One electron in C₃H₃²⁰⁺, with neighbouring nuclei 0.5 bohr apart

Nuclei of charges 6, 6, 6, 1, 1 and 1 are fixed on one triangle and then the other of a right prism with all edges 0.5 bohr. In atomic units and in the continuum, an electron has h = −∇²/2 − Σ Zₖ/rₖ. Bound its lowest level E.

Final and intermediate bounds are rounded outwards (lower ones down, upper ones up), with their coefficients rounded in the safe direction and distances between nuclei down. Gaps come from the printed bounds.

1. The united atom. With kinetic shares 2/7, 2/7, 2/7, 1/21, 1/21, 1/21, h is an average of atoms of charge 21, so E ≥ −21²/2 = −220.5.

2. One function on each nucleus. With K = (κ² − ∇²)/2, each 1/rₖ is K/κ on e^(−κrₖ) and at most K/(2κ) on its K-orthogonal complement (Coulomb Sturmians). In K's inner product their normalized overlap is S = (1 + κd)e^(−κd) at distance d. So h's nth level is at least −κ²/2 if Σ Zₖ + λₙ ≤ 2κ, where λₙ is the nth largest eigenvalue of SₖₗZₗ.
At κ = 13.6, S is at most 0.0087 (d = 0.5) and 0.0008 (d = 0.5√2), and λ₁ is at most the largest row sum with the weights 1, 1, 1, 0.012, 0.012, 0.012:
nuclei 1, 2 and 3: 6 + 12.012·0.0087 + 0.024·0.0008 ≤ 6.105
nuclei 4, 5 and 6: 1 + (6.024·0.0087 + 12·0.0008)/0.012 ≤ 6.168
As 21 + 6.168 ≤ 2·13.6, E ≥ −13.6²/2 = −92.48.

3. A ball around each nucleus. For any vector field F, −∇² ≥ div F − F². Take F outward, of size Z(1 − x²) with x = r/a, in disjoint balls of radius a, and zero outside. In a ball that leaves the potential −W, with W ≤ Z²(1 − x²)²/2 + 2Zx/a + Σ Zₖ/(dₖ − ax), summed over the other nuclei at distances dₖ. That sum is convex, so it lies below its chord. The resulting quartic is convex for x ≥ 0.6, and below that x² − x⁴/2 ≥ 0.82x². Outside the balls the attraction is harmonic, so it peaks on a surface, where it's below W. Hence E ≥ −max W.
Nuclei 1, 2 and 3, a = 0.25: the chord runs from 13/0.5 + 2/0.7071 ≤ 28.83 to 13/0.25 + 2/0.4571 ≤ 56.38, so
W ≤ 46.83 + 75.55x − 36x² + 18x⁴ ≤ max(46.83 + 0.6·75.55 − 0.36·29.52, 104.38) = 104.38.
Nuclei 4, 5 and 6, a = 0.25: the chord runs from 8/0.5 + 12/0.7071 ≤ 32.98 to 8/0.25 + 12/0.4571 ≤ 58.26, so
W ≤ 33.48 + 33.28x − x² + x⁴/2 ≤ max(33.48 + 0.6·33.28 − 0.36·0.82, 66.26) = 66.26.
So E ≥ −104.38.

4. A trial state. Put (3 + 3s + s²)e^(−s) at the centre of charge, with s = 8.7r. Its kinetic energy is (3/22)·8.7², and its potential is 8.7·v(s), with v = 1/s − (1/s + 148/99 + 98s/99 + 4s²/11 + 2s³/27 + 2s⁴/297)e^(−2s).
Charge 18 at distance 0.5√(52/147): s ≤ 2.5873 and v ≥ 0.33862.
Charge 3 at distance 0.5√(157/147): s ≤ 4.4956 and v ≥ 0.21957.
So E ≤ (3/22)·8.7² − 8.7·(18·0.33862 + 3·0.21957) ≤ −48.43.

Result: −92.48 ≤ E ≤ −48.43. Relative to the trial state's total binding, 48.43, the gaps are 355% (united atom), 91.0% (Sturmians) and 116% (balls). A Gaussian basis gives −52.73 (uncertified), 39.75 above the lower bound and 4.3 below the upper. The nuclei repel by 129/0.5 + 36/(0.5√2) ≥ 308.91, so the total is at least 216.43, above the −18 of separated nuclei.

Second case. Nuclei of charges 6, 6, 6, 1, 1 and 1 are fixed on one triangle and then the other of a right prism with all edges 0.8 bohr.

1. The united atom. As in the last case.

2. One function on each nucleus.
At κ = 13.6, S is at most 0.0003 (d = 0.8) and 0.0001 (d = 0.8√2), and λ₁ is at most the largest row sum with the weights 1, 1, 1, 0.01, 0.01, 0.01:
nuclei 1, 2 and 3: 6 + 12.01·0.0003 + 0.02·0.0001 ≤ 6.004
nuclei 4, 5 and 6: 1 + (6.02·0.0003 + 12·0.0001)/0.01 ≤ 1.301
As 21 + 6.004 ≤ 2·13.6, E ≥ −13.6²/2 = −92.48.

3. A ball around each nucleus.
Nuclei 1, 2 and 3, a = 0.4: the chord runs from 13/0.8 + 2/1.131 ≤ 18.02 to 13/0.4 + 2/0.731 ≤ 35.24, so
W ≤ 36.02 + 47.22x − 36x² + 18x⁴ ≤ max(36.02 + 0.6·47.22 − 0.36·29.52, 65.24) = 65.24.
Nuclei 4, 5 and 6, a = 0.4: the chord runs from 8/0.8 + 12/1.131 ≤ 20.62 to 8/0.4 + 12/0.731 ≤ 36.42, so
W ≤ 21.12 + 20.8x − x² + x⁴/2 ≤ max(21.12 + 0.6·20.8 − 0.36·0.82, 41.42) = 41.42.
So E ≥ −65.24.

4. A trial state. Put e^(−s) at nucleus 1, with s = 6r. Its kinetic energy is (1/2)·6², and its potential is 6·v(s), with v = 1/s − (1/s + 1)e^(−2s).
Charge 6 at the centre: v = 1.
Charge 13 at distance 0.8: s = 4.8 and v ≥ 0.20825.
Charge 2 at distance 0.8√2: s ≤ 6.7883 and v ≥ 0.14731.
So E ≤ (1/2)·6² − 6·(6 + 13·0.20825 + 2·0.14731) ≤ −36.01.

Result: −65.24 ≤ E ≤ −36.01. Relative to the trial state's total binding, 36.01, the gaps are 512% (united atom), 157% (Sturmians) and 81.2% (balls). A Gaussian basis gives −38.32 (uncertified). The nuclei repel by 129/0.8 + 36/(0.8√2) ≥ 193.06, so the total is at least 127.82, above the −18 of separated nuclei.

Third case. Nuclei of charges 6, 6, 6, 1, 1 and 1 are fixed on one triangle and then the other of a right prism with all edges 1.2 bohr.

1. The united atom. As in the last case.

2. A ball around each nucleus.
Nuclei 1, 2 and 3, a = 0.6: the chord runs from 13/1.2 + 2/1.697 ≤ 12.02 to 13/0.6 + 2/1.097 ≤ 23.49, so
W ≤ 30.02 + 31.47x − 36x² + 18x⁴ ≤ max(30.02 + 31.47²/(4·29.52), 43.49) = 43.49.
Nuclei 4, 5 and 6, a = 0.6: the chord runs from 8/1.2 + 12/1.697 ≤ 13.74 to 8/0.6 + 12/1.097 ≤ 24.28, so
W ≤ 14.24 + 13.88x − x² + x⁴/2 ≤ max(14.24 + 0.6·13.88 − 0.36·0.82, 27.62) = 27.62.
So E ≥ −43.49.

3. A trial state. Put e^(−s) at nucleus 1, with s = 6r. Its kinetic energy is (1/2)·6², and its potential is 6·v(s), with v = 1/s − (1/s + 1)e^(−2s).
Charge 6 at the centre: v = 1.
Charge 13 at distance 1.2: s = 7.2 and v ≥ 0.13888.
Charge 2 at distance 1.2√2: s ≤ 10.183 and v ≥ 0.098202.
So E ≤ (1/2)·6² − 6·(6 + 13·0.13888 + 2·0.098202) ≤ −30.01.

Result: −43.49 ≤ E ≤ −30.01. Relative to the trial state's total binding, 30.01, the gaps are 635% (united atom) and 44.9% (balls). The nuclei repel by 129/1.2 + 36/(1.2√2) ≥ 128.71, so the total is at least 85.22, above the −18 of separated nuclei.